Density-matrix bounds for nitrophosphaethyne (CNO₂P) as the C–N bond stretches, (10e, 9o)

The model geometry is planar C2v, with these bond lengths in Å: C–P 1.56; C–N 1.37; each N–O 1.22. Angles: P–C–N 180°, O1–N–C 117°. From there C–N is set to r = 1.2, 1.37, 1.6, 2, 2.3, 2.7 and 3.4 Å, the pieces moving rigidly. At each point H is the Coulomb Hamiltonian of 10 electrons in the 9 natural orbitals of a ¹A₁ CASSCF/6-31G solution, with 17 inner orbitals (11 a₁, 1 b₁, 5 b₂) kept full. This finite model is defined by its integrals in double precision, and its lower bounds say nothing about the continuum.

Orbitals at 1.37 Å (C2v labels; main atomic weights):
1 (b₁): π(N–O); N 2p 62%, O 2p 35%
2 (a₁): σ(C–N); N 2p 41%, C 2p 26%, C 2s 16%
3 (b₁): π(C–P); C 2p 49%, P 3p 48%
4 (b₂): in-plane π(C–P); C 2p 51%, P 3p 49%
5 (a₂): nonbonding π; O 2p 100%
6 (b₁): π*(N–O); O 2p 58%, N 2p 28%
7 (b₂): in-plane π*(C–P); P 3p 51%, C 2p 48%
8 (b₁): π*(C–P, C–N); C 2p 46%, P 3p 40%
9 (a₁): σ*(C–N); C 2p 29%, C 2s 25%, N 2p 24%

E(r) is H's lowest singlet eigenvalue, in millihartree (mEh) from −582.361 hartree. The correlation energy will mean its depth below the restricted Hartree–Fock solution of H that is reached from Φ, the closed-shell determinant of these orbitals with most weight in that state. How do the lower bounds hold up along this path, and do MP2 or coupled cluster fall below them?

Energy bounds are rounded outwards (lower ones down, upper ones up), and MP2, CCSD and CCSD(T) energies towards E. The bounds' gaps, and the percentages that follow, come from the printed numbers.

⟨H⟩ is linear in the one- and two-electron density matrices (the moments), so its minimum under conditions that every state obeys is a lower bound, here certified in interval arithmetic. The minimizing moments are called the optimum. With annihilators a, occupations n = a†a and their total N, ⟨B†B⟩ ≥ 0 for any linear combination B of monomials aa (D), a†a† (Q) or a†a (G). For aaa (T1) or a†aa (T2), the three-electron terms cancel in ⟨B†B + BB†⟩ ≥ 0. The moments are spin-invariant, and obey the sum rules ⟨X(N − 10)⟩ = ⟨XS_z⟩ = 0 for X = 1 or a†a.

Full CI gives the trial state Ψ (¹A₁), which is numerically exact, so the gaps below are the lower bounds' own slack.
r | natural occupations | weight of Φ | correlation energy | E ≤
1.2 Å | 1.99 1.99 1.91 1.90 1.82 0.21 0.10 0.07 0.01 | 0.81 | 165 | −130.096
1.37 Å | 1.98 1.98 1.91 1.90 1.82 0.20 0.10 0.09 0.02 | 0.81 | 174 | −180.613
1.6 Å | 1.98 1.96 1.90 1.90 1.83 0.19 0.10 0.10 0.04 | 0.80 | 184 | −168.889
2 Å | 1.98 1.89 1.89 1.87 1.86 0.16 0.13 0.11 0.11 | 0.77 | 202 | −109.710
2.3 Å | 1.98 1.88 1.88 1.88 1.71 0.29 0.14 0.12 0.12 | 0.70 | 224 | −78.060
2.7 Å | 1.98 1.89 1.87 1.87 1.44 0.56 0.13 0.13 0.13 | 0.58 | 262 | −58.452
3.4 Å | 1.98 1.90 1.86 1.86 1.14 0.86 0.14 0.14 0.12 | 0.46 | 323 | −50.777

Lower bounds, with each gap as a share of the correlation energy:
r | DQ | DQG | DQG+T1 | DQG+T1+T2
1.2 Å | −965 (506%) | −149.02 (11%) | −139.03 (5.4%) | −131.511 (0.86%)
1.37 Å | −1241 (609%) | −199.21 (11%) | −189.38 (5.0%) | −182.089 (0.85%)
1.6 Å | −1487 (716%) | −187.57 (10%) | −178.06 (5.0%) | −170.501 (0.88%)
2 Å | −1774 (824%) | −130.1 (10%) | −120.07 (5.1%) | −111.638 (0.95%)
2.3 Å | −1908 (817%) | −99.5 (9.6%) | −88.51 (4.7%) | −79.991 (0.86%)
2.7 Å | −2052 (761%) | −81.0 (8.6%) | −68.66 (3.9%) | −60.195 (0.67%)
3.4 Å | −2273 (688%) | −72.2 (6.6%) | −60.00 (2.9%) | −52.441 (0.52%)
mean seconds | 0.1 | 0.2 | 0.5 | 3.7

Next is the DQG optimum, uncertified. An eigenvalue is the least value of a condition's mean square over B with coefficients of norm 1 (– if above −10⁻⁵).
r | DQG gap | largest difference from Ψ's occupations | T1 eigenvalue | T2 eigenvalue | gap closed by T1
1.2 Å | 18.924 | 0.016 | −0.0096 | −0.018 | 53%
1.37 Å | 18.597 | 0.016 | −0.0095 | −0.018 | 53%
1.6 Å | 18.681 | 0.018 | −0.014 | −0.020 | 51%
2 Å | 20.39 | 0.044 | −0.019 | −0.025 | 49%
2.3 Å | 21.44 | 0.069 | −0.027 | −0.037 | 51%
2.7 Å | 22.548 | 0.086 | −0.041 | −0.050 | 55%
3.4 Å | 21.423 | 0.074 | −0.036 | −0.052 | 57%

At 1.37 Å, Ψ has the leading weights |222220000⟩ 0.810, |222202000⟩ 0.076, |222020200⟩ 0.026 (digits are occupations of that point's natural orbitals, in order). The DQG optimum violates T1, for example on orbitals 4 [in-plane π(C–P)], 5 [nonbonding π] and 7 [in-plane π*(C–P)]. For B = a₇↑a₅↑a₄↑ (braces are anticommutators), {B†, B} = n₄↑n₅↑n₇↑ + (1−n₄↑)(1−n₅↑)(1−n₇↑) = 1 − n₄↑ − n₅↑ − n₇↑ + n₄↑n₅↑ + n₄↑n₇↑ + n₅↑n₇↑ has the mean 0.003 in Ψ, but −0.006 in that optimum. Alone, this inequality gives E ≥ −199.10, closing 0.6% of the gap.

That optimum also violates T2, for example on orbitals 4 [in-plane π(C–P)], 6 [π*(N–O)] and 7 [in-plane π*(C–P)]. For B = a†₆↓a₇↑a₄↑, {B†, B} = n₄↑(1−n₆↓)n₇↑ + (1−n₄↑)n₆↓(1−n₇↑) = n₆↓ − n₄↑n₆↓ + n₄↑n₇↑ − n₆↓n₇↑ has the mean 0.003 in Ψ, but −0.006 in that optimum. Alone, this inequality gives E ≥ −199.14, closing 0.4% of the gap.

At 2.7 Å, where the DQG gap is largest in mEh, Ψ has the leading weights |222220000⟩ 0.583, |222202000⟩ 0.212, |202220002⟩ 0.023. The DQG optimum violates T1, for example on orbitals 5 [σ(C–N)] and 6 [σ*(C–N)]. For B = a₆↓a₆↑a₅↑, {B†, B} = n₅↑n₆↑n₆↓ + (1−n₅↑)(1−n₆↑)(1−n₆↓) = 1 − n₅↑ − n₆↑ − n₆↓ + n₅↑n₆↑ + n₅↑n₆↓ + n₆↑n₆↓ has the rounded mean 0.000 in Ψ, but −0.027 in that optimum. Alone, this inequality gives E ≥ −80.6, closing 1.8% of the gap.

That optimum also violates T2, for example on orbitals 2 [nonbonding π] and 6 [σ*(C–N)]. For B = a†₂↓a₆↑a₂↑, {B†, B} = n₂↑(1−n₂↓)n₆↑ + (1−n₂↑)n₂↓(1−n₆↑) = n₂↓ − n₂↑n₂↓ + n₂↑n₆↑ − n₂↓n₆↑ has the rounded mean 0.000 in Ψ, but −0.019 in that optimum. Alone, this inequality gives E ≥ −80.6, closing 1.8% of the gap.

At 3.4 Å, Ψ has the leading weights |222220000⟩ 0.456, |222202000⟩ 0.335, |222111100⟩ 0.025. The DQG optimum violates T2, for example on orbitals 2 [nonbonding π], 5 [σ(C–N)], 6 [σ*(C–N)] and 9 [π*(N–O)]. Take B₁ = a†₅↓a₉↑a₂↑ and B₂ = a†₆↓a₉↑a₂↑.
rounded mean of | Ψ | DQG
{B₁†, B₁} = n₂↑(1−n₅↓)n₉↑ + (1−n₂↑)n₅↓(1−n₉↑) = n₅↓ − n₂↑n₅↓ + n₂↑n₉↑ − n₅↓n₉↑ | 0.004 | 0.034
{B₂†, B₂} = n₂↑(1−n₆↓)n₉↑ + (1−n₂↑)n₆↓(1−n₉↑) | 0.005 | 0.000
{B₁†, B₂} = −[n₂↑n₉↑ − (1−n₂↑)(1−n₉↑)]a†₆↓a₅↓ = (1 − n₂↑ − n₉↑)a†₆↓a₅↓ | 0.000 | 0.033
In the last column B₂ has a mean square of about zero, which by Cauchy–Schwarz leaves no room for such a cross term. For B = B₁ − B₂, ⟨B†B + BB†⟩ = 0.034 + 0.000 − 2×0.033 = −0.032, against 0.009 in Ψ. Alone, this 2×2 block, the better of two tried, gives E ≥ −71.8, closing 1.9% of the gap.

MP2, CCSD (iterated from the CISD amplitudes) and CCSD(T) are floating-point values for the same H, on the restricted Hartree–Fock solution that Φ relaxes to. A value below a lower bound is marked with the first rung that shows it. A ? means that the printed bounds do not decide. Unmarked values lie above E.
r | HOMO–LUMO gap (hartree) | MP2 | CCSD | CCSD(T)
1.2 Å | 0.43 | −86.6 | −126.7 | −128.85
1.37 Å | 0.46 | −136.5 | −177.4 | −179.08
1.6 Å | 0.48 | −123.3 | −165.7 | −167.14
2 Å | 0.46 | −57.7 | −107.1 | −108.25
2.3 Å | 0.37 | −15.6 | −76.98 | −77.82
2.7 Å | 0.30 | 20.6 | −60.10 ? | −60.8 < DQG+T1+T2
3.4 Å | 0.20 | 31.9 | −56.0 < DQG+T1+T2 | −56.8 < DQG+T1+T2
CCSD(T) is below this H's exact energy at 2.7 Å and 3.4 Å, at 3.4 Å by at least −52.441 − (−56.8) = 4.359 mEh (1.3% of the correlation energy). CCSD is below this H's exact energy at 3.4 Å, by at least −52.441 − (−56.0) = 3.559 mEh (1.1% of the correlation energy).

One point's lower bound and another's upper bound enclose E(3.4 Å) − E(1.37 Å), which the trial energies put at 129.836.
conditions | at least | at most | width over that
DQG | −72.2 − (−180.613) = 108.413 | −50.777 − (−199.21) = 148.433 | 31%
DQG+T1 | −60.00 − (−180.613) = 120.613 | −50.777 − (−189.38) = 138.603 | 14%
DQG+T1+T2 | −52.441 − (−180.613) = 128.172 | −50.777 − (−182.089) = 131.312 | 2.4%
DQG+T1 proves that 1.37 Å is the lowest of these points in this orbital space, whereas DQG cannot rule out 1.6 Å.